Is there a complete gap above band 6 of a hexagonal lattice with space group P6cc?

An atom in the infinite continuum has H = −∇² + V with

V = 3 sin 2z + 0.8 [cos(3x − 2y) − cos(3x − y) − cos(2x − 3y) + cos(2x + y) + cos(x − 3y) − cos(x + 2y)] cos z.

The coordinates are the phases bᵢ·r of the cell's reciprocal basis, so ∇² = ∂x² + ∂x∂y + ∂y² + 0.5∂z², with energies in units of ħ²b₁²/2m. Reciprocal vectors G = (h, j, l) have integer entries, and |G|² = h² + hj + j² + 0.5l². Bound Δ = min E₇(k) − max E₆(k), over the whole Brillouin zone of the primitive cell.

Bounds are rounded outwards (lower ones down, upper ones up), and squared distances are rounded up. Percentages and bounds on Δ come from the printed numbers, unless marked “before rounding” or “by slope”.

Term by term V ≥ −(3×1 + 0.8×6) = −7.8, and subdividing the cell proves V ≥ v = −5.36.

Symmetry and time reversal leave 1/24 of the zone, a polyhedron with corners Γ = (0, 0, 0), A = (0, 0, 1/2), M = (1/2, 0, 0), K = (1/3, 1/3, 0), L = (1/2, 0, 1/2) and H = (1/3, 1/3, 1/2), where |k|² ≤ 11/24. Plane waves up to a cutoff give upper bounds. On the rest H(k) ≥ d(G) = (|G| − |k|max)² − 5.36. If every d exceeds −0.2, subtracting Σ V|G⟩⟨G|V/(d + 0.2) over them (Schur) gives a lower matrix, whose levels below −0.2 are lower bounds at every k. Where a coarse search puts the edges, the two matrices give:

G² up to | waves | least d | E₆ at Γ | E₇ at M
2 | 23 | (√3 − 0.677)² − 5.36 ≈ −4.2 | ≤ 0.001, no lower bound | ≤ 0.751, no lower bound
4.5 | 73 | (√5 − 0.677)² − 5.36 ≈ −2.9 | ≤ −0.430, no lower bound | ≤ −0.293, no lower bound
7.5 | 157 | (√8 − 0.677)² − 5.36 ≈ −0.7 | ≤ −0.524, no lower bound | ≤ −0.711, no lower bound
11.5 | 273 | (√12 − 0.677)² − 5.36 ≈ 2.4 | [−0.786, −0.604] | [−0.893, −0.777]
16 | 443 | (√16.5 − 0.677)² − 5.36 ≈ 6.1 | [−0.666, −0.652] | [−0.825, −0.805]

With 443 waves, the symmetry points and corners show that Δ ≤ −0.805 + 0.666 = −0.139:

k | levels for V = 0 | lower bands, roughly | E₆ | E₇
Γ | 0, 1/2 (×2), 1 (×6) | −1.55, −1.53, −0.67, −0.67, −0.65 | [−0.666, −0.652] | [−0.649, −0.621]
A | 1/8 (×2), 9/8 (×14) | −1.54, −1.54, −0.66, −0.66, −0.66 | [−0.678, −0.657] | [−0.640, −0.615]
M | 1/4 (×2), 3/4 (×6) | −1.33, −1.31, −1.29, −1.27, −0.86 | [−0.852, −0.840] | [−0.825, −0.805]
K | 1/3 (×3), 5/6 (×6) | −1.25, −1.24, −1.23, −1.23, −1.18 | [−1.169, −1.162] | [−0.374, −0.339]
L | 3/8 (×4), 7/8 (×4) | −1.32, −1.31, −1.28, −1.27, −0.85 | [−0.864, −0.846] | [−0.815, −0.797]
H | 11/24 (×6), 35/24 (×12) | −1.24, −1.24, −1.24, −1.23, −1.17 | [−1.181, −1.170] | [−0.365, −0.333]

In between, use that H(k) − |k|² is affine in k. Cut the domain into eight cells and freeze the six lowest states of each centre. Their top Ritz value is at least E₆ and convex in k, so the corners prove E₆ ≤ −0.549:

corners (worst 6 cells) | top Ritz value there
Γ, M, K, (1/6, 1/6, 1/4) | −0.549, −0.811, −1.153, −0.929
(1/6, 1/6, 1/4), A, L, H | −0.930, −0.556, −0.816, −1.160
Γ, A, (1/4, 0, 1/4), (1/6, 1/6, 1/4) | −0.559, −0.569, −0.769, −0.919
Γ, M, (1/4, 0, 1/4), (1/6, 1/6, 1/4) | −0.562, −0.810, −0.764, −0.928
(1/4, 0, 1/4), A, L, (1/6, 1/6, 1/4) | −0.764, −0.569, −0.816, −0.928
(1/6, 1/6, 1/4), M, L, H | −0.944, −0.762, −0.804, −1.149

For E₇, cut the domain afresh, and in each cell add to the lower matrix a large multiple of the projector on the centre's six lowest states. That has rank six, so the least eigenvalue μ is still at most E₇. For any point c, μ − |k − c|² is concave in k, so its least value at the corners bounds the whole cell. With rounded entries this gives E₇ ≥ −0.867:

corners (worst 6 cells) | μ there | c | squared distance to c | least difference
Γ, A, L, H | −0.670, −0.661, −0.837, −0.371 | (0.36, 0, 0.36) | 0.195, 0.140, 0.030, 0.113 | −0.867
Γ, M, K, H | −0.674, −0.850, −0.374, −0.366 | (0.43, 0, 0) | 0.185, 0.005, 0.089, 0.214 | −0.859
(1/6, 1/6, 1/4), M, (1/2, 0, 1/4), (5/12, 1/6, 1/4) | −0.559, −0.846, −0.843, −0.611 | (0.5, 0, 0.11) | 0.094, 0.007, 0.010, 0.031 | −0.853
Γ, M, (1/4, 0, 1/4), (1/6, 1/6, 1/4) | −0.669, −0.842, −0.778, −0.571 | (0.42, 0, 0) | 0.177, 0.007, 0.061, 0.081 | −0.849
(1/4, 0, 1/4), M, (1/2, 0, 1/4), (1/6, 1/6, 1/4) | −0.780, −0.841, −0.838, −0.569 | (0.49, 0, 0.11) | 0.068, 0.007, 0.010, 0.089 | −0.848
(1/6, 1/6, 1/4), (1/2, 0, 1/4), L, (5/12, 1/6, 1/4) | −0.559, −0.843, −0.836, −0.611 | (0.5, 0, 0.35) | 0.089, 0.005, 0.012, 0.026 | −0.848

Conversely, E₆ ≥ −0.666 at Γ and E₇ ≤ −0.805 at M, so Δ ≤ −0.139. The slack is the distance to that, as a share of its size. Now bisect the worst cell repeatedly, each half keeping its parent's bound if that is better. Here the corner values and distances aren't rounded. For comparison, the last column uses only that √(E + 5.36) has slope at most 1 in k, with at least as many cells.

cells | max E₆ ≤ | min E₇ ≥ | Δ ≥ | slack | time | Δ ≥, by slope
3 + 3 | −0.486 | −0.879 | −0.393 | 183% | 1.7 s | −3.389
8 + 8 | −0.549 | −0.866 | −0.317 | 128% | 5.4 s | −2.552
40 + 40 | −0.607 | −0.843 | −0.236 | 70% | 28 s | −1.371
200 + 200 | −0.645 | −0.831 | −0.186 | 34% | 170 s | −0.734

So −0.186 ≤ Δ ≤ −0.139, and the bands overlap. Before rounding, the cutoff's uncertainty in the two levels behind the upper bound makes up 72% of this interval. The cells that could still hold the edges are too spread out to locate them.

The same proof at other depths gives:

V scaled by | max E₆ | min E₇ | Δ
0.5 | [0.498, 0.544] | [0.252, 0.302] | [−0.292, −0.196]
1 | [−0.666, −0.645] | [−0.831, −0.805] | [−0.186, −0.139]
1.5 | [−2.131, −2.045] | [−2.185, −2.088] | [−0.140, 0.043]
2 | [−3.837, −3.568] | [−3.882, −3.486] | [−0.314, 0.351]